Is HCaF linear or bent?

Let ρ be the departure of the H–Ca–F angle of HCaF from 180°, in radians, and model the bend as motion in a whole plane with radius ρ. In cm⁻¹,

H = −4.56∇² + V, V = −279.37ρ² + 1482.93ρ⁴ + 684ρ⁶.

V was fitted to CCSD(T)/def2-TZVPP energies along a relaxed scan, cut at ρ = 0.5 to suit the fit (rms error under 0.5 cm⁻¹), and K = 4.56 comes from the mass-weighted length of that path's inner part; the rounded numbers define H. Its levels E(n, ℓ) have n radial nodes and angular momentum ℓ. Bound γ = 1 − 4[E(0,1) − E(0,0)]/[E(1,0) − E(0,0)], which is −1 for a harmonic linear molecule and +1 for a rigidly bent one. All claims are about this model, not about experiment.

Bounds, including derived ones, are rounded outwards (lower ones down, upper ones up). Slacks come from the printed numbers.

V is lowest, −12.64, at an angle of 162.9°. Put t = ρ². The uncertainty relation in sector ℓ is ⟨−∇²⟩⟨t⟩ ≥ (ℓ + 1)², so a line under V(t) gives a bound. V exceeds its tangent at t = b by (1482.93 + 1368b + 684t)(t − b)². For ℓ = 0, b = 0.15 gives −37.98 + 2√(4.56·211.679), so E(0,0) ≥ 24. For ℓ = 1, b = 0.2 gives −70.26 + 4√(4.56·395.882), so E(0,1) ≥ 99. For ℓ = 2, b = 0.26 gives −124.29 + 6√(4.56·630.4688), so E(0,2) ≥ 197.

From above, the radial function ρ^p exp(−kt) has ⟨tʲ⟩ = (p + 1)…(p + j)/(2k)ʲ and kinetic energy 2Kk(1 + ℓ²/p), or 2Kk at ℓ = 0. For ℓ = 0, p = 0 and k = 4.95 give kinetic energy 45.14 and ⟨V⟩ = −28.22 + 30.26 + 4.23, so E(0,0) ≤ 51.5. For ℓ = 1, p = 1 and k = 5.94 give kinetic energy 108.35 and ⟨V⟩ = −47.03 + 63.04 + 9.79, so E(0,1) ≤ 134.2. For ℓ = 2, p = 3 and k = 8.61 give kinetic energy 183.22 and ⟨V⟩ = −64.89 + 100.02 + 16.07, so E(0,2) ≤ 234.5.

Barta's bound, the least local energy Hψ/ψ of a nodeless radial function, can follow the shape of V. The function exp(−27.244t)(1 + 0.439t)^56 has local energy

(48.5184 + 27.8761t + 172.841t² − 676.957t³ + 886.344t⁴ + 131.821t⁵)/(1 + 0.439t)²,

which dips to 48.104 at t = 0.072 and 48.129 at t = 0.28. The table gives its minimum, checked by Sturm's theorem, and each bound's slack, which is its distance to the opposite bound in the last row of the final table, relative to the zero-point energy 60.92.

ℓ | Barta's function | bound | slack | slack of the tangent | slack from above
0 | exp(−27.244t)(1 + 0.439t)^56 | 48.10 | 0.30% | 40% | 5.3%
1 | ρ exp(−27.3t)(1 + 0.396t)^60 | 129.13 | 1.3% | 51% | 7.1%
2 | ρ² exp(−26.95t)(1 + 0.379t)^60 | 230.1 | 3.0% | 57% | 4.3%

E(1,0) has a node, so Barta's bound does not reach it. Write V = −1279.354176 + 2919.806ρ² + (2467.89 + 684ρ²)(ρ² − 0.72)², and replace the square of R = ρ² − 0.72 by RPR ≤ R², where P projects on N states of the oscillator in front (and likewise for ρR, with ρ times those states), as Bazley and Fox do. That lowers every level and leaves a finite matrix. With Ritz values from above, in N + 2 states:

N | E(0,0) | E(0,1) | E(0,2) | E(1,0) | γ | time
2 | [−127, 49] | [75, 130] | [222.2, 232.0] | [66, 263] | [−60, 1] | 10 ms
4 | [48.16, 48.29] | [129.70, 129.90] | [231.71, 231.91] | [258.7, 260.3] | [−0.554, −0.535] | 10 ms
6 | [48.28024, 48.28043] | [129.89141, 129.89229] | [231.9063, 231.9081] | [260.2253, 260.2291] | [−0.540251, −0.540201] | 20 ms
8 | [48.280416, 48.280418] | [129.89226, 129.89228] | [231.90798, 231.90801] | [260.22865, 260.22874] | [−0.540223, −0.540221] | 20 ms

So in this model HCaF is quasi-linear, on the linear side. Its ground level lies above the barrier to linearity, by about 48.3 cm⁻¹. E(1,0) − E(0,2), which is zero for an oscillator, lies in [28.320, 28.321].

Gaps and ratios use the printed bounds unless stated. Intermediate decimals and uncertified values are each rounded from full precision. The verdict uses the row N = 8.